An electron in an orthorhombic nanocrystal with 10 facets

In nm, the crystal is cut out by x ≤ 5, x + z ≤ 6 and y + z ≤ 5, with their images under all sign changes. Bound the lowest eigenvalue λ of the continuum −∇² with hard walls, and the confinement energy 38.1λ/m meV for an effective mass of m = 0.25 electron masses.

Bounds are rounded outwards (lower ones down, upper ones up). Gaps, percentages and energies in meV come from the printed bounds.

facet | copies | corners | area | distance from (0, 0, 0) | copies×area/distance
x = 5 | 2 | (5, −4, −1), (5, 4, −1), (5, 5, 0), (5, 4, 1), (5, −4, 1), (5, −5, 0) | 18 | 5 | 36/5
x + z = 6 | 4 | (5, −4, 1), (5, 4, 1), (1, 0, 5) | 16√2 | 3√2 | 64/3
y + z = 5 | 4 | (−5, 5, 0), (−5, 4, 1), (−1, 0, 5), (1, 0, 5), (5, 4, 1), (5, 5, 0) | 34√2 | 5√2/2 | 272/5

The volume is 60 + 128 + 680/3 = 1244/3, and a ball of that volume has a lower level (Faber–Krahn), so λ ≥ 0.4612. A trial state that is constant on scaled copies of the surface gives λ ≤ π²Σ(area/distance)/(3×volume) ≈ π²×82.933/(3×414.67), at most 0.6580.

The section at height z or −z has the area S = 100 − 20z for 0 ≤ z ≤ 1 and 120 − 44z + 4z² for 1 ≤ z ≤ 5. By Faber–Krahn in the plane it costs at least V = (2.4048255…)²π/S, so the lowest level of −f″ + Vf is a lower bound. With each slab's least V, integrate −f″ + Vf = 0.408f downwards from f(5) = 0:

down to z | largest S | V ≥ | −f′/f
4.75 | 1.250 | 14.5 | 5.11
4.5 | 3.000 | 6.05 | 2.97
4.25 | 5.250 | 3.46 | 2.17
4 | 8.000 | 2.27 | 1.72
3.75 | 11.25 | 1.61 | 1.42
3.5 | 15.00 | 1.21 | 1.20
3.25 | 19.25 | 0.943 | 1.03
3 | 24.00 | 0.757 | 0.887
2.75 | 29.25 | 0.621 | 0.770
2.5 | 35.00 | 0.519 | 0.669
2.25 | 41.25 | 0.440 | 0.580
2 | 48.00 | 0.378 | 0.500
1.75 | 55.25 | 0.328 | 0.427
1.5 | 63.00 | 0.288 | 0.358
1.25 | 71.25 | 0.254 | 0.293
1 | 80.00 | 0.227 | 0.231
0.75 | 85.00 | 0.213 | 0.172
0.5 | 90.00 | 0.201 | 0.115
0.25 | 95.00 | 0.191 | 0.059
0 | 100.0 | 0.181 | 0.0018

With no node and f still growing at the middle, λ ≥ 0.408. Among states even under x → −x, y → −y and z → −z, Liu's Crouzeix–Raviart bound (10505 faces) puts the first two levels above 0.502 and 1.26. Given the second, Lehmann–Goerisch turns each Ritz upper bound into a lower one, here with polynomials on 65 tetrahedra:

degree | functions | lower | upper | gap/upper | time
2 | 89 | 0.525 | 0.538 | 2.4% | 10 ms
3 | 296 | 0.53010 | 0.53050 | 0.075% | 30 ms
4 | 698 | 0.530255 | 0.530315 | 0.011% | 60 ms
6 | 2347 | 0.5302815 | 0.5302889 | 0.0014% | 0.4 s

With 0.5302815 ≤ λ ≤ 0.5302889, the energy is 80.8149 to 80.8161 meV, of which Faber–Krahn proves 87% and the slices 77%. The lowest level that is odd under x → −x lies in [0.90588, 0.90613], by the same method, so it is 57.240 to 57.280 meV higher. The lowest level that is odd under y → −y lies in [1.10364, 1.10387], by the same method, so it is 87.378 to 87.415 meV higher. The lowest level that is odd under z → −z lies in [1.18998, 1.19026], by the same method, so it is 100.53 to 100.59 meV higher.